Temple and Schur bounds for Fe₄ as a sulfide-bridged chain

All 4 sites are Fe³⁺ (s = 5/2). H = Σ J Sᵢ·Sⱼ over 3 bonds (model values, cm⁻¹):
J = 200 on 1–2, 2–3
J = 180 on 3–4
Bound E(S), the lowest energy of total spin S, and find the ground state's spin.

Bounds are rounded outwards (lower ones down, upper ones up), and the squared elements w and the terms of Schur's sum are rounded up. Errors and differences come from the printed numbers.

With S(…) summing spins, H is H₀ = 200 S(1,3)·S₂ plus V = 180 S₃·S₄. If S(1,3) and S(1,2,3) have spins a and b, H₀ has Kambe's levels ε = −100 a(a+1) + 100 b(b+1) − 875. Also 180 S₃·S₄ ≥ −180×(5/2)×(5/2 + 1) = −1575.

By Weyl, a sector's nth level is at least its nth ε − 1575; ρ is this bound for n = 2. Its first Kambe state has ⟨H⟩ = η ≥ E, where each bond of V adds J × projection factors × the dot product of the groups it joins. V's squared elements w to other states follow from 6j symbols, and only nonzero ones are listed. Temple gives E ≥ η − Σw/(ρ − η) if η < ρ. The Schur complement gives E ≥ L if L < ρ and Σ w/(ε − 1575 − L) ≤ η − L.

S = 0, 6 multiplets: (a, b) = (5, 5/2) at ε = −3000, (4, 5/2) at −2000, (3, 5/2) at −1200, (2, 5/2) at −600, …
  η = −3000 + 180×(6/7)×(−35/4) = −4350, and ρ = −3575.
  To (4, 5/2) at −2000: w = 180²×275/144 = 61875
  Temple: E ≥ −4350 − 61875/775 ≥ −4429.9.
  Schur: L = −4423 works, as 61875/848 ≤ 72.97 ≤ 73.

S = 1, 15 multiplets: (a, b) = (5, 5/2) at ε = −3000, (4, 3/2) at −2500, (5, 7/2) at −2300, (4, 5/2) at −2000, …
  η = −3000 + 180×(6/7)×(−31/4) = −29370/7, between −4195.72 and −4195.71, and ρ = −4075.
  To (4, 3/2) at −2500: w = 180²×77/54 = 46200
  To (5, 7/2) at −2300: w = 180²×75/98 < 24796
  To (4, 5/2) at −2000: w = 180²×10571/7056 < 48541
  To (4, 7/2) at −1300: w = 180²×25/2646 < 306.2
  Temple: E ≥ −4195.72 − 119843.2/120.71 ≥ −5188.6, worse than Weyl's −4575.
  Schur: L = −4428.4 works, as 46200/353.4 + 24796/553.4 + 48541/853.4 + 306.2/1553.4 ≤ 130.74 + 44.81 + 56.88 + 0.2 = 232.63 ≤ 232.68.

S = 2, 21 multiplets: (a, b) = (5, 5/2) at ε = −3000, (4, 3/2) at −2500, (5, 7/2) at −2300, (3, 1/2) at −2000, …
  η = −3000 + 180×(6/7)×(−23/4) = −27210/7, between −3887.15 and −3887.14, and ρ = −4075.
  To (4, 3/2) at −2500: w = 180²×11/3 = 118800
  To (5, 7/2) at −2300: w = 180²×405/196 < 66949
  To (4, 5/2) at −2000: w = 180²×5819/7056 < 26720
  To (4, 7/2) at −1300: w = 180²×5/196 < 826.6
  Temple fails, as η ≥ ρ.
  Schur: L = −4405.6 works, as 118800/330.6 + 66949/530.6 + 26720/830.6 + 826.6/1530.6 ≤ 359.35 + 126.18 + 32.17 + 0.55 = 518.25 ≤ 518.45.

S = 3, 24 multiplets: (a, b) = (5, 5/2) at ε = −3000, (4, 3/2) at −2500, (5, 7/2) at −2300, (3, 1/2) at −2000, …
  η = −3000 + 180×(6/7)×(−11/4) = −23970/7, between −3424.29 and −3424.28, and ρ = −4075.
  To (4, 3/2) at −2500: w = 180²×11/2 = 178200
  To (5, 7/2) at −2300: w = 180²×675/196 < 111582
  To (4, 5/2) at −2000: w = 180²×1331/7056 < 6112
  To (4, 7/2) at −1300: w = 180²×25/588 < 1378
  Temple fails, as η ≥ ρ.
  Schur: L = −4341.4 works, as 178200/266.4 + 111582/466.4 + 6112/766.4 + 1378/1466.4 ≤ 668.92 + 239.25 + 7.98 + 0.94 = 917.09 ≤ 917.11.

Diagonalization certifies −4393.795 ≤ E(0) ≤ −4393.794. Errors from that upper end, relative to η − E ≈ −4350 + 4393.794 = 43.794, with Schur and Ritz keeping the lowest Kambe states exactly:
  Weyl: ≥ −4575 (414%)
  Temple: ≥ −4429.9 (82%)
  1 state: ≥ −4423 (67%), ≤ −4350 (100%)
  2 states: ≥ −4395.3 (3.4%), ≤ −4391.4 (5.5%)
  3 states: ≥ −4393.853 (0.13%), ≤ −4393.69 (0.24%)
  5 states: ≥ −4393.795 (<0.01%), ≤ −4393.794 (<0.01%)
Second-order perturbation theory, −4350 − 61875/1000 ≈ −4411.9, is too low by 41% of η − E.

For other spins Weyl gives E(4) ≥ −4575 from (5, 5/2), E(5) ≥ −4575 from (5, 5/2), E(6) ≥ −3875 from (5, 7/2), and no less for the rest. Schur improves that to E(4) ≥ −4233.3 and E(5) ≥ −3936.6. That leaves S = 0, 1 and 2 open. With every sector diagonalized, E(0) ≤ −4393.794 and any other spin has E ≥ −4304.35, so 0 is lowest, by at least 89.444 cm⁻¹.